(s + p)⊗t₁ᵤ pseudo-Jahn–Teller model with anharmonicity: lowest level of a sector

A level |s⟩ (σz = −1) and three degenerate levels |i⟩ (σz = +1) are mixed by three degenerate vibrations aᵢ. Their number of quanta, N = Σaᵢ†aᵢ, has no cut-off, and in units of one quantum
H = N + 0.25σz + 0.1N(N − 1) + 0.4Σᵢ(|s⟩⟨i| + |i⟩⟨s|)(aᵢ + aᵢ†).
Enclose the lowest energy E among the states that H connects to |s⟩ with no quanta.

Bounds, which may include a small safety margin, are rounded outwards (lower ones down, upper ones up). Gaps, misses and percentage errors come from the printed numbers.

Rotations and reflections leave one state for each N: (Σaᵢ†²)ʲ on the starting state for N = 2j, and Σaᵢ†|i⟩⟨s| on that for N = 2j+1. Raising an |s⟩ state gives Σaᵢaᵢ† = N + 3 as the squared norm, and lowering it gives N. In this chain d(n) = ⟨n|H|n⟩ and β(n) = ⟨n−1|H|n⟩², counting sites from 0.
d(2j) = 2j − 0.25 + 0.1(2j)(2j−1) = 0.4j² + 1.8j − 0.25, β(2j) = 0.16(2j).
d(2j+1) = (2j+1) + 0.25 + 0.1(2j+1)(2j) = 0.4j² + 2.2j + 1.25, β(2j+1) = 0.16(2j+3).
Thus d = −0.25, 1.25, 1.95, 3.85, 4.95, 7.25, 8.75, 11.45, … and β = 0, 0.48, 0.32, 0.8, 0.64, 1.12, 0.96, 1.44, ….

For any weight q > 0, a link can lower the energy by at most qψ(n)² + (β/q)ψ(n−1)², by a completed square. So H ≥ diag R, with R(n) = d(n) − q(n) − β(n+1)/q(n+1) and q(0) = 0. The weights q(2j) = 0.5(2j) and q(2j+1) = 0.5(2j+3) give
R(2j) = 0.4j² + 1.8j − 0.25 − 0.5(2j) − 0.32 = 0.4j² + 0.8j − 0.57,
R(2j+1) = 0.4j² + 2.2j + 1.25 − 0.5(2j+3) − 0.32 = 0.4j² + 1.2j − 0.57.
So R = −0.57, −0.57, 0.63, 1.03, 2.63, … and E ≥ R(0) = −0.57.

Now keep sites 0 to 3 exact. For the tail, q(2j) = 0.8(2j) and q(2j+1) = 0.8(2j+3) give
R(2j) = 0.4j² + 1.8j − 0.25 − 0.8(2j) − 0.2 = 0.4j² + 0.2j − 0.45,
R(2j+1) = 0.4j² + 2.2j + 1.25 − 0.8(2j+3) − 0.2 = 0.4j² + 0.6j − 1.35.
Beyond site 3, R(n) ≥ R(5) = 1.45 ≥ x = −0.5408, so there the pivots of H − x, eliminated inwards by p(n) = d(n) − x − β(n+1)/p(n+1), are at least q(n). From q(4) = 3.2, rounding down:
p(3): 4.3908 − 0.64/3.2 → 4.1908
p(2): 2.4908 − 0.8/4.1908 → 2.2999
p(1): 1.7908 − 0.32/2.2999 → 1.6516
p(0): 0.2908 − 0.48/1.6516 → 0.0001
All are positive, so E ≥ −0.5408. The state ψ = (50, −21, 5, −1) has Σψ² = 2967 and Σdψ² = −625 + 551.25 + 48.75 + 3.85 = −21.15, and the links subtract 2(1050√0.48 + 105√0.32 + 5√0.8) ≥ 1582.66, so ⟨H⟩ ≤ (−21.15 − 1582.66)/2967 ≤ −0.5405.

The coupling lowers the level by S = d(0) − E ≈ 0.291. Each row is a separate certificate, whose pivots keep more digits than the worked ones.
last site kept | lower (pivots) | upper (chain cut there) | gap/S | time
1 | −0.551 | −0.521 | 0.10 | 3 ms
2 | −0.5408 | −0.5390 | 0.0062 | 3 ms
3 | −0.540646 | −0.540567 | 2.7e-4 | 3 ms
4 | −0.5406134 | −0.5406116 | 6.2e-6 | 3 ms
5 | −0.540612919 | −0.540612885 | 1.2e-7 | 4 ms

The bound −0.57 misses by 10% of S, of which 39% is ⟨R⟩ − R(0) and 61% the dropped squares. Uncertified, ⟨N⟩ ≈ 0.167 and ⟨σz⟩ ≈ −0.703.

Second-order perturbation theory about site 0 gives −0.25 − 0.48/1.5 ≈ −0.5700, which is too low by 10% of S. Fourth order adds (0.48/1.5²)(0.48/1.5 − 0.32/2.2) ≈ 0.0372, and the sum, −0.5328, is too high by 2.7% of S.

With the couplings scaled by λ, new round weights, and the miss and S taken from each row's upper bound:
λ | bound from the least R | E | its miss/S
0.25 | −0.270000 | [−0.269858, −0.269857] | 0.72%
0.5 | −0.33000 | [−0.32783, −0.32782] | 2.8%
1.5 | −0.9100 | [−0.8502, −0.8501] | 10%
2 | −1.2740 | [−1.2281, −1.2280] | 4.7%
3 | −2.350 | [−2.134, −2.133] | 12%